The magnetization curve of the spin-(½, 2) Heisenberg ladder with unequal legs

Each cell n ∈ ℤ has spins aₙ and bₙ of lengths ½ and 2 (ħ = 1), and

H = H₀ − h Sᶻ_total, with H₀ = Σₙ [aₙ·aₙ₊₁ + 0.25 bₙ·bₙ₊₁ + 1.5 aₙ·bₙ].

Bound M, the ground state's Sᶻ per cell, for h ≥ 0.

Bounds on energies, M and h are rounded outwards (lower ones down, upper ones up). Widths come from the printed bounds.

Let e(h) be the ground-state energy per cell. At h = 3.5, the translates of

K = 0.8 a₁·a₂ + 0.2 a₂·a₃ + 0.25 b₁·b₂ + 0.6 a₁·b₁ + 0.9 a₂·b₂ − 1.4 aᶻ₁ − 2.1 aᶻ₂ − 1.6 bᶻ₁ − 1.9 bᶻ₂

add up to H. The lowest sectors of K begin at −6.317 for total Sᶻ = 3/2 (28 states), −7.012 for 5/2 (20), −7.084 for 7/2 (12) and −7.026 for 9/2 (5). So e(3.5) ≥ −7.084.

Below, L ≤ e comes in the same way from clusters of up to six spins, with the best added operator that cancels between translates. These are separate certificates, which are not printed, and L(3.5) = −7.04 improves on the bound from K. A matrix-product state with ⟨H₀⟩ ≤ ε and magnetization m (both rounded safely) gives e ≤ U = ε − hm, rounded up. Reversing all spins shows that M ≥ 0 for h > 0. A ground state at h is a trial state at h′, so (h′ − h)M ≤ U(h) − L(h′), and the best h′ on each side gives the last column. A cluster certificate proves M = 2.5 for h > 5.751.

h | ε | m | U | L | proved M
0 | −3.4754 | 0 | −3.4754 | −3.551 | within ±0.26
0.5 | −3.399 | 0.2759 | −3.5369 | −3.601 | 0 to 0.58
1 | −3.1429 | 0.6167 | −3.7596 | −3.825 | 0.31 to 0.92
1.5 | −2.7237 | 0.9528 | −4.1529 | −4.216 | 0.65 to 1.24
2 | −2.1959 | 1.2555 | −4.7069 | −4.769 | 0.98 to 1.50
2.5 | −1.6545 | 1.5 | −5.4045 | −5.455 | 1.27 to 1.61
3 | −1.6445 | 1.5033 | −6.1544 | −6.205 | 1.39 to 1.78
3.5 | −0.8348 | 1.7558 | −6.9801 | −7.04 | 1.55 to 1.96
4 | −0.2495 | 1.9124 | −7.8991 | −7.957 | 1.71 to 2.08
4.5 | 0.2562 | 2.0317 | −8.8864 | −8.935 | 1.85 to 2.20
5 | 0.7883 | 2.1436 | −9.9297 | −10.00001 | 1.98 to 2.31
5.5 | 1.5616 | 2.2903 | −11.035 | −11.084 | 2.10 to 2.43
6 | 2.75 | 2.5 | −12.25 | −12.25 | 2.5

At h = 3, the rows 2.5 and 3.5 give (−5.455 + 6.1544)/0.5 ≤ M ≤ (−6.1544 + 7.04)/0.5. That interval depends on the cluster (a run of sites in the order a₁, b₁, a₂, …) as follows.

best of up to three clusters of each length, by the sum of both L | L(2.5) | L(3.5) | M(3) | width, as a part of saturation | time
a₁…b₂ | −5.571 | −7.12501 | 1.16 to 1.95 | 32% | 0.2 s
b₁…b₃ | −5.46 | −7.062 | 1.38 to 1.82 | 18% | 1 s
first table (up to 6 spins) | −5.455 | −7.04 | 1.39 to 1.78 | 16% | 3 s

The rounded table can't prove an exactly flat plateau, but it limits how wide one can be. A state of magnetization M has ⟨H₀⟩ ≥ L + hM for every row of the first table. To be a ground state it must lie at or below every trial energy, which is possible only between the fields listed here for chosen values of M.

M | ⟨H₀⟩ ≥ | lowest h | highest h
1/2 | −3.325 | (−3.325 + 3.399)/(0.5 − 0.2759) ≥ 0.33 | (−2.7237 + 3.325)/(0.9528 − 0.5) ≤ 1.33
3/2 | −1.705 | (−1.705 + 2.1959)/(1.5 − 1.2555) ≥ 2.00 | (−0.8348 + 1.705)/(1.7558 − 1.5) ≤ 3.41